A lower bound worked in full for PSeP with P1–Se–P2 at 135°, (4e, 3o)

The model geometry is linear, with these bond lengths in Å: each P–Se 2.03. From there the angle P1–Se–P2 is set to 135°. H is the Coulomb Hamiltonian of 4 electrons in the 3 natural orbitals of a ¹A₁ CASSCF/cc-pVDZ solution, with 30 inner orbitals (14 a₁, 2 a₂, 4 b₁, 10 b₂) kept full.

Orbitals (C2v labels; main atomic weights):
1 (b₁): π(P–Se); Se 4p 76%, P 3p 23%
2 (a₂): nonbonding π; P 3p 98%
3 (b₁): π*(P–Se); P 3p 76%, Se 4p 23%

With E_pq = Σ_σ a†_pσ a_qσ, and leaving out the constant energy of the nuclei and inner orbitals, H = Σ h_pq E_pq + ½ Σ (pq|rs)(E_pq E_rs − δ_qr E_ps). The integrals below, rounded to whole millihartrees (mEh), define this finite model, whose lower bounds say nothing about the continuum. Those not related to them by permutation symmetry are zero.
h₁₁ = −1286, h₂₂ = −1007, h₃₃ = −931, h₁₃ = 58
(11|11) = 362, (22|22) = 277, (33|33) = 274, (11|22) = 251, (11|33) = 267, (22|33) = 270
(12|12) = 45, (13|13) = 45, (23|23) = 106
(11|13) = −58, (12|23) = 61, (13|22) = 19, (13|33) = 4

Enclose its lowest singlet energy E by a trial state and a certificate short enough to check.

Energy bounds are rounded outwards (lower ones down, upper ones up), and floors on eigenvalues are rounded down. Gaps come from the printed energies.

The determinant Φ with occupations |220⟩ has E₀ = 2h₁₁ + 2h₂₂ + (11|11) + (22|22) + 4(11|22) − 2(12|12) = −3033. These orthogonal functions have its spin:
E₃₂²Φ/2, with coupling to Φ (23|23) = 106, lies −2h₂₂ + 2h₃₃ − (22|22) + (33|33) − 4(11|22) + 4(11|33) + 2(12|12) − 2(13|13) = 213 above it
E₃₁²Φ/2, with coupling to Φ (13|13) = 45, lies −2h₁₁ + 2h₃₃ − (11|11) + (33|33) − 4(11|22) + 4(22|33) + 2(12|12) − 2(23|23) = 576 above it
On Φ and these, H − E₀ has the lower triangle [0; 106, 213; 45, 45, 576]. The coefficients 1, −0.4, −0.04 give E ≤ −3033 − 51.9584/1.1616 ≤ −3077.73. Full CI, which is numerically exact, gives E ≤ −3077.739, so the correlation energy E₀ − E is 44.739 mEh.

On 4 electrons, H is a sum over pairs of K = (h + h′)/3 + v, where h and h′ act on the pair's two electrons and v is their repulsion. A singlet has on average 3 singlet and 3 triplet pairs. Each costs at least K's lowest eigenvalue for its spin (the D condition). The normalized pair 11 has 2×(−1286)/3 + 362 = −495.3, and 12 has (−1286 − 1007)/3 + 251 ± 45. Here are K's blocks, as rounded lower triangles, each with a floor on its eigenvalues that was proved by exact elimination.
Singlet 11, 13, 22, 33: [−495.3; −54.7, −427.0; 45.0, 86.3, −394.3; 45.0, 33.0, 106.0, −346.7] ≥ −567.8
Singlet 12, 23: [−468.3; 99.3, −270.0] ≥ −509.6
Triplet 12, 23: [−558.3; 22.7, −482.0] ≥ −564.6
Triplet 13: −517.0
So E ≥ −3×567.8 − 3×564.6 = −3397.2, a gap of 714% of the correlation energy.

Holes give the Q condition. The full shell has the Fock elements F₁₁ = −1286 + 362 + 2×251 − 45 + 2×267 − 45 = 22, F₂₂ = −1007 + 277 + 2×251 − 45 + 2×270 − 106 = 161, F₃₃ = −931 + 274 + 2×267 − 45 + 2×270 − 106 = 266 and F₁₃ = −19, and the energy tr(h + F) = −2775. Its 2 holes have −F for h and the same repulsion, and form one singlet pair.
Singlet 11, 13, 22, 33: [318.00; −55.15, 24.00; 45.00, 86.27, −45.00; 45.00, 32.53, 106.00, −258.00] ≥ −302.74
Singlet 12, 23: [113.00; 99.00, −51.00] ≥ −97.55
So E ≥ −2775 − 302.74 = −3077.74, which is exact but for rounding, since any state of one pair is allowed.